C₂¹¹⁺ at a bond length of 2, lowest πu state: a lower bound from the local energy, built term by term

An electron moves around two fixed nuclei on the z axis: A, of charge 6, at z = −1, and B, of charge 6, at z = 1. Its distances are a from A and b from B. E is the lowest level with angular momentum 1 about the z axis. In atomic units, without the constant Coulomb energy between A and B,
  H = −∇²/2 + V, with V = −6/a − 6/b.
A large variational calculation gives E ≈ −7.67824 (computed), and the continuum for this symmetry starts at 0. The task is to prove a lower bound without a basis set.

Use the prolate spheroidal coordinates λ = (a + b)/2 and μ = (a − b)/2, and let p = λ² − μ², so that λ ≥ 1, −1 ≤ μ ≤ 1 and V = −12λ/p. The lowest state is unique and has no nodes beyond those that its symmetry forces, so it is χ times a function of λ and μ that is even in μ, where χ = x + iy. As ∇²χ = 0, ∇²(χf) = χΔf, where Δf = ∇²f + 2∇χ·∇f/χ. Then
  |∇λ|² = (λ² − 1)/p, |∇μ|² = (1 − μ²)/p, ∇λ·∇μ = 0, Δλ = 4λ/p, Δμ = −4μ/p.

The local energy of φ = χ exp(−S) is
  W = Hφ/φ = V + ΔS/2 − |∇S|²/2.
For any state ψ of this form, integration by parts gives ⟨ψ|H − W|ψ⟩ = ∫|∇ψ − ψ∇φ/φ|²/2 ≥ 0, so E ≥ inf W (Barta's inequality). Here S must be finite inside the region. It may have cusps, but no kink across a surface, which would add a delta function to W. W is concave in the coefficients of S, so optimizing them is a convex problem with one constraint for each configuration, and only a few constraints are active. Adding a multiple of f to S changes W at the rate Δf/2 − ∇S·∇f. It can raise the best bound by at most its coefficient times the sum of these rates, weighted by the active constraints' Lagrange multipliers. Limits are for ε → 0⁺. Where W diverges, the constraint is that its leading coefficient is not negative, and the rates are those of that coefficient. The rates use the printed coefficients. Multipliers and optimized values are only computed. The multipliers add up to 1, apart from those where W diverges, and negligible ones are left out. “Proved” means that W ≥ the bound, with its denominators cleared, was verified rigorously for all configurations by Bernstein subdivision. Proved bounds are rounded down, and the gaps and their percentages come from the bounds and E as printed.

Start with S = αλ, for which
  W = −α²(λ² − 1)/(2p) + 2(α − 6)λ/p.
With α = 6, E ≥ −18 is proved, which leaves a gap of 10 to the computed E.
At the optimum, the active constraints are:
  (1) λ = 2, μ = 1 (on the axis, 1.0 from B): W = −α²/2 + 4α/3 − 8, multiplier 1
  (2) λ = 1 + ε, μ = 1 (at B): εW → α − 6, multiplier 4.7

Each new term comes from a scan of simple ones, with constants sized from the variational wave function. Every candidate in turn is added, with all the coefficients roughly optimized, and one is picked by how much of the gap it closes, with a penalty for a long Δf. The other candidates shown are sampled afterwards, favouring those that gain, but leaving out any that beat it or nearly tie. Pairs of the candidates shown are tried too, though some may be skipped. A pair is kept only if it looks clearly better than those tried that include the term picked and have no tiny coefficient. The search also tries dropping a term that it added earlier, or changing any constant in it. These tries are reported only when they are adopted.

Round 1. About 30 candidates are tried for a term βf, including these:
  f = μ²/(5 + λ), Δf = (2(1 − 5μ²)/(5 + λ) − 4λμ²/(5 + λ)² + 2μ²(λ² − 1)/(5 + λ)³)/p.
  f = ln(1 + μ²), Δf = (2(1 − 5μ²)/(1 + μ²) + 4(μ⁴ − μ²)/(1 + μ²)²)/p.
  f = ln(λ), Δf = (1/λ² + 3)/p.
  f = μ²/λ, Δf = 2(1/λ − μ²/λ³ − 6μ²/λ)/p.
One more from the sample is left out, because its weighted sum of rates is unreliable.
With all the coefficients optimized again:
  f | rates at (1), (2) | weighted sum | best β | bound
  μ²/(5 + λ) | −0.092, −0.36 | −1.8 | −10 | −8.1
  ln(1 + μ²) | −0.67, −1 | −5.4 | −2.6 | −7.9
  ln(λ) | −2.5, 1 | 2.2 | no gain (meaning under about 1% of what is left to gain)
  μ²/λ | 0.63, −3 | −13 | −2.1 | −8.6
Keep ln(1 + μ²), so that S = αλ + β ln(1 + μ²).
With β = −2.64 and α = 3.5, E ≥ −7.93 is proved, which leaves a gap of 0.25.
At the optimum, the active constraints are:
  (1) λ = 1.33, μ = 0.21 (1.1 from B): multiplier 0.81
  (2) λ = 1.33, μ = 1 (on the axis, 0.33 from B): W = −α²/2 + 26600α/7689 − 20000β/7689 − 53200/2563, multiplier 0.19
Constraint (2) lies on μ = 1, where
  W = −α²/2 − 2β/(λ² − 1) + 2(α − 6)λ/(λ² − 1).

Round 2. About 30 candidates are tried for a term γf, including these:
  f = μ⁴, Δf = 4(3μ² − 7μ⁴)/p.
  f = ln(λ).
  f = ln(λ² + μ²), Δf = 2(2 + 3λ² + 3μ²)/(λ² + μ²)².
  f = ln(0.3 + μ²), Δf = (2(1 − 5μ²)/(0.3 + μ²) + 4(μ⁴ − μ²)/(0.3 + μ²)²)/p.
  f = μ⁴/λ², Δf = 6(2μ²/λ² − μ⁴/λ⁴ − 5μ⁴/λ²)/p.
With all the coefficients optimized again:
  f | rates at (1), (2) | weighted sum | best γ | bound
  μ⁴ | 0.16, −10 | −1.8 | −0.10 | −7.754
  ln(λ) | −0.14, −0.31 | −0.17 | −0.37 | −7.863
  ln(λ² + μ²) | 0.11, −2.0 | −0.29 | −0.090 | −7.904
  ln(0.3 + μ²) | 1.6, −4.0 | 0.54 | 0.32 | −7.859
  μ⁴/λ² | 0.091, −4.9 | −0.86 | −0.20 | −7.832
Keep μ⁴, so that S = αλ + β ln(1 + μ²) + γμ⁴.
With γ = −0.1, β = −2.33 and α = 3.4, E ≥ −7.756 is proved, which leaves a gap of 0.078.
At the optimum, the active constraints are:
  (1) λ = 1.34, μ = 0.36 (0.98 from B): multiplier 0.57
  (2) λ = 1.33, μ = 0.83 (0.50 from B): multiplier 0.43

Round 3. About 25 candidates are tried for a term δf, including these:
  f = ln(1 + λ + μ) + ln(1 + λ − μ), Δf = (4(λ − μ)/(1 + λ + μ) + (μ² − λ²)/(1 + λ + μ)² + 4(λ + μ)/(1 + λ − μ) + (μ² − λ²)/(1 + λ − μ)²)/p.
  f = ln(5 + λ² − μ²), Δf = (4(λ² − μ² − λ⁴ + μ⁴)/(5 + λ² − μ²)² − 2(2 − 5λ² − 5μ²)/(5 + λ² − μ²))/p.
  f = λ/(1 + λ), Δf = 2/((1 + λ)(λ² − μ²)).
  f = 1/λ², Δf = −2(3/λ⁴ + 1/λ²)/p.
  f = μ²/λ.
With all the coefficients optimized again:
  f | rates at (1), (2) | weighted sum | best δ | bound
  ln(1 + λ + μ) + ln(1 + λ − μ) | −0.26, 0.054 | −0.12 | −0.28 | −7.723
  ln(5 + λ² − μ²) | −0.093, 0.23 | 0.046 | 0.91 | −7.727
  λ/(1 + λ) | −0.040, −0.048 | −0.043 | −1.4 | −7.690
  1/λ² | 0.46, 0.65 | 0.54 | 0.086 | −7.711
  μ²/λ | 0.61, −0.60 | 0.090 | 0.11 | −7.749
Keep λ/(1 + λ), so that S = αλ + β ln(1 + μ²) + γμ⁴ + δλ/(1 + λ).
With δ = −1.44, γ = −0.103, β = −2.306 and α = 3.68, E ≥ −7.6899 is proved, which leaves a gap of 0.012.
At the optimum, the active constraints are:
  (1) λ = 1.45, μ = 0.34 (1.1 from B): multiplier 0.65
  (2) λ = 1.45, μ = 0.82 (0.63 from B): multiplier 0.27
  (3) λ = 1, μ = 0.82 (between A and B, 0.18 from B): multiplier 0.08
Constraint (3) lies on λ = 1, where
  W = 6γμ² + β/(1 + μ²) − 4βμ²/((1 + μ²)(1 − μ²)) − 2βμ²/(1 + μ²)² + (4α + δ − 24)/(2(1 − μ²)) − 8γμ⁴/(1 − μ²) − (4γμ³ + 2βμ/(1 + μ²))²/2.

Round 4. About 16 candidates are tried for a term ηf, including these:
  f = μ²/λ.
  f = ln(0.1 + μ²), Δf = (2(1 − 5μ²)/(0.1 + μ²) + 4(μ⁴ − μ²)/(0.1 + μ²)²)/p.
  f = μ⁴/λ².
  f = 1/λ, Δf = −2(1/λ³ + 1/λ)/p.
With all the coefficients optimized again:
  f | rates at (1), (2), (3) | weighted sum | best η | bound
  μ²/λ | 0.49, −0.12, −7.2 | −0.29 | no gain
  ln(0.1 + μ²) | 0.77, −1.4, −6.3 | −0.38 | −0.0029 | −7.6886
  μ⁴/λ² | 0.18, 0.26, −7.0 | −0.37 | no gain
  1/λ | 0.40, 0.55, −6.1 | −0.080 | −0.097 | −7.6854
Keep 1/λ, so that S = αλ + β ln(1 + μ²) + γμ⁴ + δλ/(1 + λ) + η/λ.
With η = −0.1, δ = −2.05, γ = −0.104, β = −2.304 and α = 3.736, E ≥ −7.6855 is proved, which leaves a gap of 0.0073.
At the optimum, the active constraints are:
  (1) λ = 1.63, μ = 0.82 (0.81 from B): multiplier 0.45
  (2) λ = 1.17, μ = 0.34 (0.83 from B): multiplier 0.42
  (3) λ = 1.17, μ = 0.82 (0.35 from B): multiplier 0.13

Round 5. About 14 candidates are tried for a term ζf, including these:
  f = ln(0.1 + μ²).
  f = μ⁶, Δf = 6(5μ⁴ − 9μ⁶)/p.
  f = ln(λ² + μ²).
  f = μ⁴/λ².
  f = μ²/λ.
With all the coefficients optimized again:
  f | rates at (1), (2), (3) | weighted sum | best ζ | bound
  ln(0.1 + μ²) | −1.0, 1.2, −3.0 | −0.34 | −0.0028 | −7.6845
  μ⁶ | 0.20, 0.15, 0.56 | 0.23 | 0.018 | −7.6833
  ln(λ² + μ²) | −1.56, 1.82, 0.842 | 0.17 | no gain
  μ⁴/λ² | 0.33, 0.40, −1.0 | 0.19 | no gain
  μ²/λ | 0.13, 0.82, −1.8 | 0.17 | no gain
Keep μ⁶, so that S = αλ + β ln(1 + μ²) + γμ⁴ + δλ/(1 + λ) + η/λ + ζμ⁶.
With ζ = 0.02, η = −0.1, δ = −2.05, γ = −0.131, β = −2.28 and α = 3.7353, E ≥ −7.6835 is proved, which leaves a gap of 0.0053.
At the optimum, the active constraints are:
  (1) λ = 1.63, μ = 0.45 (1.2 from B): multiplier 0.56
  (2) λ = 1.17, μ = 0.85 (0.32 from B): multiplier 0.23
  (3) λ = 1.17, μ = 0.45 (0.72 from B): multiplier 0.21

Round 6. About 12 candidates are tried for a term κf, including these:
  f = ln(0.5 + λ + μ) + ln(0.5 + λ − μ), Δf = (4(λ − μ)/(0.5 + λ + μ) + (μ² − λ²)/(0.5 + λ + μ)² + 4(λ + μ)/(0.5 + λ − μ) + (μ² − λ²)/(0.5 + λ − μ)²)/p.
  f = μ⁴/λ².
  f = ln(0.1 + μ²).
With all the coefficients optimized again:
  f | rates at (1), (2), (3) | weighted sum | best κ | bound
  ln(0.5 + λ + μ) + ln(0.5 + λ − μ) | −1.3, 3.2, 0.62 | 0.14 | no gain
  μ⁴/λ² | 0.21, −2.0, 0.69 | −0.20 | no gain
  ln(0.1 + μ²) | 0.24, −3.6, 0.50 | −0.59 | −0.0056 | −7.6804
Keep ln(0.1 + μ²), so that S = αλ + β ln(1 + μ²) + γμ⁴ + δλ/(1 + λ) + η/λ + ζμ⁶ + κ ln(0.1 + μ²).
With κ = −0.0056, ζ = 0.024, η = −0.1, δ = −2.06, γ = −0.1385, β = −2.2618 and α = 3.736, E ≥ −7.6805 is proved, which leaves a gap of 0.0023.

In all, S = 3.736λ − 2.2618 ln(1 + μ²) − 0.1385μ⁴ − 2.06λ/(1 + λ) − 0.1/λ + 0.024μ⁶ − 0.0056 ln(0.1 + μ²)
gives E ≥ −7.6805. The gap is 0.022% of the first one, and 0.029% of the binding energy. Optimized, all the terms give −7.6804, and leaving out one that was added earlier would give:
  without ln(1 + μ²): −8.07
  without μ⁴: −7.706
  without λ/(1 + λ): −7.6975
  without 1/λ: −7.6845
  without μ⁶: −7.6845